What an optimal T2′ certificate looks like

Example 1: the molecule C₂HNO (SMILES C#CN=O), in 6-31G

The molecule C₂HNO (SMILES C#CN=O, with its heavy atoms numbered from the left). Its nuclei are fixed at these points, in Å:
C1 0.073 −1.825 0
C2 0.042 −0.607 0
N −0.408 0.619 0
O 0.247 1.641 0
H 0.183 −2.87 0
We keep 20 electrons in 34 localized RHF/6-31G orbitals, and freeze 8 core electrons. Filled in Hartree–Fock: 1 = σ(C1–C2), 2 = πz(C1–C2), 3 = π(C1–C2), 4 = σ(C1–H), 5 = σ(C2–N), 6 = sp(N), 7 = σ(N–O), 8 = πz(N–O), 9 = s(O), 10 = p(O). Empty: 11 = σ*(C1–C2), 12 = πz*(C1–C2), 13 = π*(C1–C2), 14 = σ*(C1–H), 15 = σ*(C2–N), 16 = σ*(N–O), 17 = πz*(N–O). Outer (empty, and beyond the valence shells): 18–21 = s, px, py, pz on C1; 22–25 = s, px, py, pz on C2; 26–29 = s, px, py, pz on N; 30–33 = s, px, py, pz on O; 34 = s on H.

H is the Hamiltonian in these orbitals, defined by its integrals rounded to doubles, and E₀ is its lowest singlet energy, in this finite basis and not the continuum. Energies are in millihartree, measured from the Hartree–Fock energy, rounded to −205.33118 hartree. Hartree–Fock means the solution that our iterations reach, which need not be the lowest. Bounds are proved, rounding errors included, and other numbers are only computed. The bounds are rounded outwards, and the windows between them come from the printed numbers. A solve can stop short of its optimum, usually by under 0.1 millihartree, so two solves of the same program can differ slightly.

A lower bound L comes from a semidefinite program that writes H − L as a sum of squares, plus terms that vanish at this electron number and spin. The P, Q and G conditions supply the squares O†O in which O is a sum of terms a_p a_q (P), of terms a†_p a†_q (Q), or of terms a†_p a_q and a constant (G). The T2′ condition supplies (C + u)†(C + u) + (C + v)(C + v)†, whose three-body parts cancel. Here C is a sum of cubic terms a†_p a_q a_r, and u and v are sums of single annihilators. We use the doublet part of T2′, in which C has spin ½ and is a sum of terms E_pq a_r, where E_pq = a†_p↑ a_q↑ + a†_p↓ a_q↓. The dual program minimizes the energy over one- and two-electron density matrices that give the vanishing terms a zero mean and no allowed square a negative one. No real state need have these relaxed density matrices. A square's mean is a quadratic form in its coefficients, so each condition says that this form's matrix has no negative eigenvalue. To write it, we normal-order the terms with respect to Hartree–Fock, and count distinct products of spin-orbital operators as orthonormal.

An upper bound comes from a trial state, for which we try two or more choices of orbitals and starting point, suggested by a rough solve with T2′, and keep the most promising. Apart from the bound, we compute the state's second-order perturbation correction, from a random sample of its terms if there are too many to sum. After the rough solve, each solve starts near the trial state's density matrices or from an earlier solution, so a relaxed value that hardly affects the lower bound can stay too close to the trial state's.

A selected-CI trial state of about 1 million determinants in localized orbitals gives E₀ ≤ −436.8, and second-order perturbation theory would lower its energy by 11.2. P, Q and G give E₀ ≥ −596.4, so the window between the bounds is 159.6 wide. Adding T2′ gives E₀ ≥ −455.2, a window of 18.4.

Where the energy is. The pair energy of two occupied orbitals is the mean of the terms of H that move an electron from each into the empty orbitals.
pair (a selection) | in the trial state | relaxed, with P, Q and G | relaxed, with T2′ too
1,2: σ(C1–C2), πz(C1–C2) | −16.4 | −22.3 | −17.2
1,3: σ(C1–C2), π(C1–C2) | −17.2 | −23.2 | −18.2
2,2: πz(C1–C2), πz(C1–C2) | −19.1 | −23.3 | −19.7
2,3: πz(C1–C2), π(C1–C2) | −29.3 | −33.6 | −30.5
3,3: π(C1–C2), π(C1–C2) | −21.2 | −25.2 | −21.8
4,4: σ(C1–H), σ(C1–H) | −17.7 | −24.5 | −18.4
7,8: σ(N–O), πz(N–O) | −30.9 | −32.8 | −31.5
8,8: πz(N–O), πz(N–O) | −35.3 | −33.5 | −35.0

Where the slack is. The certificate isn't unique, since a conserved quantity such as N̂ times an annihilator can be moved between C and u and v. We move all of those out of C, which makes its coefficients traceless. A block's weight is the sum of its squared coefficients, its rank counts its orthogonal squares that weigh over 1 millihartree, and its slack is the mean of its squares in the trial state. The slacks add up to the window, apart from rounding. A spin multiplet of squares counts once in the rank, and in full in the weight. With T2′, the ranks can depend on how many squares our solver starts with, and need not be what the optimum requires. With P, Q and G alone:
block | rank | weight | slack
singlet P | 288 | 19000 | 13.66
triplet P | 208 | 35000 | 12.49
singlet Q | 35 | 3000 | 13.22
triplet Q | 12 | 1200 | 4.75
singlet G | 249 | 43000 | 87.82
triplet G | 143 | 18000 | 27.56
With T2′:
block | rank | weight | slack
singlet P | 114 | 7200 | 0.17
triplet P | 73 | 4600 | 0.02
singlet Q | 7 | 670 | 0.24
triplet Q | 0 | under 1 | 0.00
singlet G | 28 | 4300 | 2.69
triplet G | 11 | 150 | 0.00
T2′ | 38 | 54000 | 15.18

Dressed annihilators. The Hartree–Fock state is annihilated by a_s if s is empty and by a†_s if s is filled. So call a_s the leading term of s, in u if s is empty and in v if it is filled. Let Z be the Gram matrix of the T2′ squares' coefficients, shared equally between the two spins, and let W be its block on the leading terms. Column s of Z W⁻¹ defines a square τ_s with the coefficient 1 on the leading term of s and 0 on the other leading terms. Here W is nearly singular, so in forming the τ_s we don't count the leading terms of 10 and 17. With no repulsion, W could be f − μ on the empty orbitals and μ − f on the filled ones, for the Fock matrix f and a Fermi level μ. The table compares them, for the valence orbitals and one outer orbital of each type. It then gives, in thousandths, the trial state's mean of the leading term's square alone (n_s or 1 − n_s, for one spin), its mean of τ_s, and the mean of τ_s at the relaxed density matrices of P, Q and G, where a negative value is a violation. We start the solver with each W_ss near |f_ss − μ|. We stop it once the bound has settled, so a W_ss that hardly affects the bound can still be well off its optimal value.
orbital (a selection) | f_ss | W_ss | leading term alone | τ_s | τ_s, relaxed
1 σ(C1–C2) | −1033 | 593 | 11.0 | 0.68 | −10.4
2 πz(C1–C2) | −489 | 167 | 43.4 | 2.72 | −25.7
3 π(C1–C2) | −462 | 122 | 38.8 | 2.48 | −9.7
4 σ(C1–H) | −792 | 412 | 13.0 | 0.64 | −9.3
5 σ(C2–N) | −1102 | 654 | 12.6 | 0.71 | −12.8
6 sp(N) | −626 | 202 | 17.4 | 1.75 | −20.7
7 σ(N–O) | −1280 | 819 | 14.7 | 0.64 | −8.1
8 πz(N–O) | −584 | 244 | 54.6 | 1.95 | −22.6
9 s(O) | −990 | 524 | 8.5 | 0.62 | −7.3
10 p(O) | −567 | 122 | 11.1 | – | –
11 σ*(C1–C2) | 1155 | 1014 | 8.7 | 0.41 | −5.4
12 πz*(C1–C2) | 234 | 183 | 40.2 | 1.94 | −26.4
13 π*(C1–C2) | 277 | 233 | 39.2 | 2.22 | −23.2
14 σ*(C1–H) | 643 | 552 | 9.8 | 0.40 | −2.8
15 σ*(C2–N) | 718 | 596 | 13.9 | 0.89 | −11.9
16 σ*(N–O) | 678 | 535 | 17.1 | 0.83 | −11.1
17 πz*(N–O) | 157 | 87 | 54.3 | – | –
18 outer s(C1) | 1013 | 924 | 1.5 | 0.16 | −0.6
19 outer px(C1) | 748 | 678 | 2.5 | 0.24 | −0.6
26 outer s(N) | 1510 | 1378 | 2.5 | 0.19 | −0.7
27 outer px(N) | 980 | 873 | 4.5 | 0.25 | −0.9
30 outer s(O) | 1693 | 1529 | 3.6 | 0.16 | −0.8
31 outer px(O) | 1229 | 1088 | 5.9 | 0.25 | −1.3
34 outer s(H) | 721 | 631 | 1.1 | 0.11 | 0.1

Off the diagonal:
orbitals (a selection) | f_st | W_st
7,9 (occupied) | −329 | 284
5,7 (occupied) | −168 | 148
5,6 (occupied) | −155 | 138
6,7 (occupied) | −128 | 113
14,34 (empty) | 390 | 321
18,22 (empty) | −328 | −303
11,14 (empty) | −294 | −253
11,15 (empty) | 246 | 216

Double excitations. If the state has the amplitude t on the excitation i↑ j↓ → a↑ b↓, then to first order τ_a needs the term −t E_bj a_i and τ_i the term t E_jb a_a, in order to vanish on it. First-order perturbation theory with the diagonal of f gives t = −(ai|bj)/Δ, where Δ = f_aa + f_bb − f_ii − f_jj. The trial state's counterpart is ⟨a†_a↑ a†_b↓ a_j↓ a_i↑⟩.
i,j → a,b (a selection) | (ai|bj) | Δ | first-order t | trial state | coefficient in τ_a | in τ_i
1,1 → 11,11: σ(C1–C2), σ(C1–C2) → σ*(C1–C2), σ*(C1–C2) | 139 | 4376 | −0.032 | −0.038 | 0.035 | −0.033
1,2 → 11,12: σ(C1–C2), πz(C1–C2) → σ*(C1–C2), πz*(C1–C2) | 101 | 2911 | −0.035 | −0.037 | 0.034 | −0.033
1,3 → 11,13: σ(C1–C2), π(C1–C2) → σ*(C1–C2), π*(C1–C2) | 105 | 2927 | −0.036 | −0.038 | 0.036 | −0.035
2,2 → 12,12: πz(C1–C2), πz(C1–C2) → πz*(C1–C2), πz*(C1–C2) | 127 | 1446 | −0.088 | −0.117 | 0.117 | −0.099
2,3 → 12,13: πz(C1–C2), π(C1–C2) → πz*(C1–C2), π*(C1–C2) | 105 | 1462 | −0.072 | −0.075 | 0.080 | −0.075
3,2 → 12,13: π(C1–C2), πz(C1–C2) → πz*(C1–C2), π*(C1–C2) | 13 | 1462 | −0.009 | −0.033 | 0.030 | −0.029
3,3 → 13,13: π(C1–C2), π(C1–C2) → π*(C1–C2), π*(C1–C2) | 138 | 1478 | −0.093 | −0.124 | 0.121 | −0.134
4,4 → 14,14: σ(C1–H), σ(C1–H) → σ*(C1–H), σ*(C1–H) | 159 | 2870 | −0.055 | −0.075 | 0.063 | −0.053
5,5 → 15,15: σ(C2–N), σ(C2–N) → σ*(C2–N), σ*(C2–N) | 171 | 3640 | −0.047 | −0.058 | 0.055 | −0.055
6,6 → 17,17: sp(N), sp(N) → πz*(N–O), πz*(N–O) | 49 | 1566 | −0.031 | −0.045 | – | −0.053
6,6 → 27,27: sp(N), sp(N) → outer px(N), outer px(N) | 84 | 3212 | −0.026 | −0.032 | 0.033 | −0.011
7,7 → 16,16: σ(N–O), σ(N–O) → σ*(N–O), σ*(N–O) | 206 | 3916 | −0.053 | −0.061 | 0.058 | −0.063
7,8 → 16,17: σ(N–O), πz(N–O) → σ*(N–O), πz*(N–O) | 148 | 2699 | −0.055 | −0.053 | 0.057 | −0.063
8,8 → 12,17: πz(N–O), πz(N–O) → πz*(C1–C2), πz*(N–O) | −28 | 1559 | 0.018 | 0.044 | 0.056 | 0.053
8,8 → 17,17: πz(N–O), πz(N–O) → πz*(N–O), πz*(N–O) | 176 | 1482 | −0.119 | −0.159 | – | −0.169
10,10 → 31,31: p(O), p(O) → outer px(O), outer px(O) | 112 | 3592 | −0.031 | −0.035 | 0.037 | –

Other terms. These are the largest coefficients of E_pq a_r in some of the τ_s. Before each we give the integral (sr|pq), to which its product with a†_s contributes.

τ_7, led by σ(N–O):
p,q,r | (sr|pq) | coefficient
9,9,16: s(O), s(O), σ*(N–O) | −166 | 0.09
10,10,16: p(O), p(O), σ*(N–O) | −169 | 0.08
32,32,16: outer py(O), outer py(O), σ*(N–O) | −120 | 0.08
31,31,16: outer px(O), outer px(O), σ*(N–O) | −124 | 0.08
33,33,16: outer pz(O), outer pz(O), σ*(N–O) | −124 | 0.07
30,30,16: outer s(O), outer s(O), σ*(N–O) | −101 | 0.07
9,9,9: s(O), s(O), s(O) | −5 | 0.07
7,16,16: σ(N–O), σ*(N–O), σ*(N–O) | 206 | −0.06

τ_12, led by πz*(C1–C2):
p,q,r | (sr|pq) | coefficient
4,4,12: σ(C1–H), σ(C1–H), πz*(C1–C2) | 437 | 0.13
14,14,12: σ*(C1–H), σ*(C1–H), πz*(C1–C2) | 414 | 0.12
12,2,2: πz*(C1–C2), πz(C1–C2), πz(C1–C2) | 127 | 0.12
9,9,12: s(O), s(O), πz*(C1–C2) | 183 | −0.11
25,12,12: outer pz(C2), πz*(C1–C2), πz*(C1–C2) | 46 | 0.11
11,11,12: σ*(C1–C2), σ*(C1–C2), πz*(C1–C2) | 552 | 0.11
7,7,12: σ(N–O), σ(N–O), πz*(C1–C2) | 234 | −0.11
10,10,12: p(O), p(O), πz*(C1–C2) | 196 | −0.11

τ_16, led by σ*(N–O):
p,q,r | (sr|pq) | coefficient
9,9,9: s(O), s(O), s(O) | 66 | 0.13
9,9,7: s(O), s(O), σ(N–O) | −166 | −0.08
7,7,16: σ(N–O), σ(N–O), σ*(N–O) | 799 | 0.08
10,10,7: p(O), p(O), σ(N–O) | −169 | −0.07
32,32,9: outer py(O), outer py(O), s(O) | 28 | 0.06
16,7,7: σ*(N–O), σ(N–O), σ(N–O) | 206 | 0.06
17,8,7: πz*(N–O), πz(N–O), σ(N–O) | 148 | 0.06
8,17,7: πz(N–O), πz*(N–O), σ(N–O) | 148 | 0.05

How the squares rebuild H. The term a†_s↑ a†_p↓ a_q↓ a_r↑ has the coefficient (sr|pq) in H. The T2′ squares supply it through products of a cubic term with a single operator from u or v, which can carry any of the four indices, and through products of two cubic terms. Up to rounding, the parts in each row add up to the integral.
integral (a selection) | value | single s | single r | single p | single q | two cubic terms | P | Q and G
(1,3|1,3) | 78 | 23 | 5 | 23 | 5 | 6 | 0 | 15
(7,16|7,16) | 206 | 46 | 34 | 46 | 34 | 0 | 1 | 45
(8,17|8,17) | 176 | 43 | 9 | 43 | 9 | 35 | 1 | 35
(8,17|33,17) | −75 | −14 | 0 | −30 | 0 | −13 | 1 | −20
(9,10|9,10) | 132 | 26 | 7 | 26 | 7 | 2 | 0 | 65
(9,10|30,31) | 78 | 34 | 9 | 3 | 19 | 12 | 1 | 0
(14,34|14,34) | 85 | −8 | −8 | −8 | −8 | 2 | 113 | 1
(26,29|26,29) | 86 | 2 | 6 | 2 | 6 | 11 | 59 | 1

Example 2: the cyanomethyl anion, in 6-31G

The definitions and methods carry over from above, with every symbol now referring to this example.

The cyanomethyl anion (C₂H₂N⁻, SMILES N#C[CH2-], with its heavy atoms numbered from the left). Its nuclei are fixed at these points, in Å:
N −1.35 0.004 0
C2 −0.171 −0.028 0
C3 1.173 0.072 0
H4 1.718 −0.146 −0.919
H5 1.718 −0.146 0.919
We keep 16 electrons in 28 localized RHF/6-31G orbitals, and freeze 6 core electrons. Filled in Hartree–Fock: 1 = sp(N), 2 = σ(N–C2), 3 = πz(N–C2), 4 = π(N–C2), 5 = σ(C2–C3), 6 = π(C2–C3), 7 = σ(C3–H4), 8 = σ(C3–H5). Empty: 9 = πz*(N–C2), 10 = σ*(N–C2), 11 = π*(N–C2–C3), 12 = σ*(C2–C3), 13 = σ*(C3–H4), 14 = σ*(C3–H5). Outer (empty, and beyond the valence shells): 15–18 = s, px, py, pz on N; 19–22 = s, px, py, pz on C2; 23–26 = s, px, py, pz on C3; 27 = s on H4; 28 = s on H5.

Energies are in millihartree, measured from the Hartree–Fock energy, rounded to −131.22705 hartree.

A selected-CI trial state of about 1 million determinants in localized orbitals gives E₀ ≤ −308.1, and second-order perturbation theory would lower its energy by 3.4. P, Q and G give E₀ ≥ −408.7, so the window between the bounds is 100.6 wide. Adding T2′ gives E₀ ≥ −315.2, a window of 7.1.

Where the energy is.
pair (a selection) | in the trial state | relaxed, with P, Q and G | relaxed, with T2′ too
2,3: σ(N–C2), πz(N–C2) | −18.7 | −23.6 | −19.1
2,4: σ(N–C2), π(N–C2) | −16.6 | −21.2 | −17.0
3,3: πz(N–C2), πz(N–C2) | −22.8 | −25.7 | −23.2
3,4: πz(N–C2), π(N–C2) | −30.8 | −37.1 | −31.4
5,6: σ(C2–C3), π(C2–C3) | −14.6 | −20.2 | −15.1
7,7: σ(C3–H4), σ(C3–H4) | −18.1 | −24.2 | −18.5

Where the slack is. With P, Q and G alone:
block | rank | weight | slack
singlet P | 202 | 14000 | 10.14
triplet P | 150 | 25000 | 9.27
singlet Q | 23 | 2000 | 7.06
triplet Q | 4 | 340 | 1.40
singlet G | 171 | 31000 | 54.42
triplet G | 95 | 13000 | 18.15
With T2′:
block | rank | weight | slack
singlet P | 80 | 5500 | 0.10
triplet P | 56 | 3800 | 0.01
singlet Q | 2 | 170 | 0.05
triplet Q | 0 | under 1 | 0.00
singlet G | 16 | 2600 | 0.95
triplet G | 9 | 170 | 0.00
T2′ | 31 | 38000 | 5.83

Dressed annihilators.
orbital (a selection) | f_ss | W_ss | leading term alone | τ_s | τ_s, relaxed
1 sp(N) | −355 | 324 | 12.4 | 0.55 | −8.7
2 σ(N–C2) | −893 | 810 | 10.1 | 0.26 | −6.5
3 πz(N–C2) | −213 | 255 | 37.3 | 0.72 | −12.5
4 π(N–C2) | −206 | 230 | 29.1 | 0.84 | −4.6
5 σ(C2–C3) | −630 | 590 | 13.1 | 0.44 | −13.0
6 π(C2–C3) | −98 | 137 | 22.1 | 1.41 | −4.4
7 σ(C3–H4) | −427 | 455 | 14.8 | 0.42 | −10.0
8 σ(C3–H5) | −427 | 455 | 14.8 | 0.43 | −10.0
9 πz*(N–C2) | 577 | 132 | 35.0 | 1.08 | −9.2
10 σ*(N–C2) | 1329 | 821 | 10.6 | 0.25 | −5.7
11 π*(N–C2–C3) | 607 | 182 | 36.2 | 0.93 | −25.7
12 σ*(C2–C3) | 1133 | 635 | 10.8 | 0.32 | −6.9
13 σ*(C3–H4) | 890 | 430 | 11.4 | 0.35 | −3.1
14 σ*(C3–H5) | 890 | 430 | 11.4 | 0.35 | −3.1
15 outer s(N) | 1963 | 1432 | 3.7 | 0.08 | −0.4
16 outer px(N) | 1186 | 735 | 4.4 | 0.11 | −0.7
19 outer s(C2) | 1182 | 740 | 2.0 | 0.13 | −0.6
20 outer px(C2) | 1252 | 829 | 1.4 | 0.08 | −0.6
27 outer s(H4) | 1071 | 634 | 1.7 | 0.09 | 0.4

Off the diagonal:
orbitals (a selection) | f_st | W_st
1,2 (occupied) | −183 | 164
5,7 (occupied) | −112 | 97
7,8 (occupied) | −102 | 88
4,6 (occupied) | −95 | 82
13,27 (empty) | 418 | 351
15,20 (empty) | 351 | 333
10,12 (empty) | 294 | 267
10,19 (empty) | 275 | 237

Double excitations.
i,j → a,b (a selection) | (ai|bj) | Δ | first-order t | trial state | coefficient in τ_a | in τ_i
1,1 → 11,11: sp(N), sp(N) → π*(N–C2–C3), π*(N–C2–C3) | 37 | 1924 | −0.019 | −0.021 | 0.024 | −0.033
1,1 → 15,15: sp(N), sp(N) → outer s(N), outer s(N) | 94 | 4636 | −0.020 | −0.026 | 0.027 | −0.018
1,1 → 15,16: sp(N), sp(N) → outer s(N), outer px(N) | −59 | 3859 | 0.015 | 0.022 | −0.022 | 0.010
1,1 → 16,16: sp(N), sp(N) → outer px(N), outer px(N) | 69 | 3082 | −0.022 | −0.031 | 0.031 | −0.022
2,2 → 10,10: σ(N–C2), σ(N–C2) → σ*(N–C2), σ*(N–C2) | 157 | 4444 | −0.035 | −0.041 | 0.038 | −0.040
2,4 → 10,11: σ(N–C2), π(N–C2) → σ*(N–C2), π*(N–C2–C3) | 106 | 3035 | −0.035 | −0.036 | 0.033 | −0.036
3,2 → 9,10: πz(N–C2), σ(N–C2) → πz*(N–C2), σ*(N–C2) | 119 | 3012 | −0.040 | −0.040 | 0.044 | −0.042
3,3 → 9,9: πz(N–C2), πz(N–C2) → πz*(N–C2), πz*(N–C2) | 154 | 1580 | −0.097 | −0.124 | 0.131 | −0.125
3,4 → 9,11: πz(N–C2), π(N–C2) → πz*(N–C2), π*(N–C2–C3) | 110 | 1603 | −0.069 | −0.069 | 0.076 | −0.074
4,3 → 9,11: π(N–C2), πz(N–C2) → πz*(N–C2), π*(N–C2–C3) | 13 | 1603 | −0.008 | −0.024 | 0.021 | −0.024
4,4 → 11,11: π(N–C2), π(N–C2) → π*(N–C2–C3), π*(N–C2–C3) | 121 | 1626 | −0.074 | −0.086 | 0.086 | −0.101
4,4 → 17,17: π(N–C2), π(N–C2) → outer py(N), outer py(N) | 79 | 2944 | −0.027 | −0.026 | 0.031 | −0.014
5,5 → 12,12: σ(C2–C3), σ(C2–C3) → σ*(C2–C3), σ*(C2–C3) | 144 | 3526 | −0.041 | −0.050 | 0.049 | −0.046
6,5 → 11,12: π(C2–C3), σ(C2–C3) → π*(N–C2–C3), σ*(C2–C3) | −76 | 2468 | 0.031 | 0.037 | −0.040 | 0.042
6,6 → 11,11: π(C2–C3), π(C2–C3) → π*(N–C2–C3), π*(N–C2–C3) | 76 | 1410 | −0.054 | −0.067 | 0.072 | −0.091
6,6 → 25,25: π(C2–C3), π(C2–C3) → outer py(C3), outer py(C3) | 81 | 2306 | −0.035 | −0.038 | 0.042 | −0.010
8,6 → 14,25: σ(C3–H5), π(C2–C3) → σ*(C3–H5), outer py(C3) | −55 | 2470 | 0.022 | 0.023 | −0.024 | 0.019
8,8 → 14,14: σ(C3–H5), σ(C3–H5) → σ*(C3–H5), σ*(C3–H5) | 155 | 2634 | −0.059 | −0.080 | 0.071 | −0.067
8,8 → 28,28: σ(C3–H5), σ(C3–H5) → outer s(H5), outer s(H5) | 80 | 2996 | −0.027 | −0.030 | 0.026 | −0.025

Other terms.

τ_1, led by sp(N):
p,q,r | (sr|pq) | coefficient
1,1,1: sp(N), sp(N), sp(N) | 745 | −0.22
16,16,1: outer px(N), outer px(N), sp(N) | 519 | −0.20
15,15,1: outer s(N), outer s(N), sp(N) | 580 | −0.18
15,16,1: outer s(N), outer px(N), sp(N) | −98 | 0.12
18,18,1: outer pz(N), outer pz(N), sp(N) | 514 | −0.12
3,9,1: πz(N–C2), πz*(N–C2), sp(N) | 166 | −0.10
17,17,1: outer py(N), outer py(N), sp(N) | 519 | −0.09
15,17,4: outer s(N), outer py(N), π(N–C2) | 54 | −0.08

τ_4, led by π(N–C2):
p,q,r | (sr|pq) | coefficient
1,1,11: sp(N), sp(N), π*(N–C2–C3) | 155 | −0.19
17,17,11: outer py(N), outer py(N), π*(N–C2–C3) | 114 | −0.14
15,15,11: outer s(N), outer s(N), π*(N–C2–C3) | 108 | −0.14
16,16,11: outer px(N), outer px(N), π*(N–C2–C3) | 90 | −0.13
17,17,4: outer py(N), outer py(N), π(N–C2) | 478 | −0.13
18,18,11: outer pz(N), outer pz(N), π*(N–C2–C3) | 95 | −0.12
4,11,11: π(N–C2), π*(N–C2–C3), π*(N–C2–C3) | 121 | −0.10
15,15,4: outer s(N), outer s(N), π(N–C2) | 485 | −0.10

τ_7, led by σ(C3–H4):
p,q,r | (sr|pq) | coefficient
27,27,7: outer s(H4), outer s(H4), σ(C3–H4) | 497 | −0.20
27,13,27: outer s(H4), σ*(C3–H4), outer s(H4) | −75 | 0.18
27,27,13: outer s(H4), outer s(H4), σ*(C3–H4) | −111 | 0.17
13,13,7: σ*(C3–H4), σ*(C3–H4), σ(C3–H4) | 630 | −0.15
27,13,13: outer s(H4), σ*(C3–H4), σ*(C3–H4) | −33 | 0.12
7,7,7: σ(C3–H4), σ(C3–H4), σ(C3–H4) | 664 | −0.10
27,7,27: outer s(H4), σ(C3–H4), outer s(H4) | 80 | −0.07
7,13,13: σ(C3–H4), σ*(C3–H4), σ*(C3–H4) | 155 | −0.07

τ_9, led by πz*(N–C2):
p,q,r | (sr|pq) | coefficient
1,1,3: sp(N), sp(N), πz(N–C2) | 166 | 0.20
1,3,1: sp(N), πz(N–C2), sp(N) | 46 | 0.14
9,3,3: πz*(N–C2), πz(N–C2), πz(N–C2) | 154 | 0.13
9,3,18: πz*(N–C2), πz(N–C2), outer pz(N) | −73 | 0.13
15,15,3: outer s(N), outer s(N), πz(N–C2) | 117 | 0.13
18,9,9: outer pz(N), πz*(N–C2), πz*(N–C2) | −82 | −0.13
18,18,3: outer pz(N), outer pz(N), πz(N–C2) | 121 | 0.12
3,3,9: πz(N–C2), πz(N–C2), πz*(N–C2) | 517 | 0.12

How the squares rebuild H.
integral (a selection) | value | single s | single r | single p | single q | two cubic terms | P | Q and G
(1,4|1,4) | 58 | 19 | 6 | 19 | 6 | −1 | 0 | 10
(2,4|2,4) | 76 | 22 | 8 | 22 | 8 | 6 | 0 | 10
(2,10|2,10) | 157 | 31 | 33 | 31 | 33 | 0 | 1 | 29
(2,10|9,18) | −71 | −21 | −18 | 1 | −14 | −2 | 0 | −15
(3,9|18,9) | −73 | −14 | −1 | −23 | 6 | −18 | 1 | −25
(7,13|7,13) | 155 | 31 | 33 | 31 | 33 | −4 | 14 | 17
(13,27|13,27) | 80 | −3 | −18 | −3 | −18 | −7 | 128 | 0
(19,21|19,21) | 77 | 3 | −4 | 3 | −4 | 13 | 66 | 0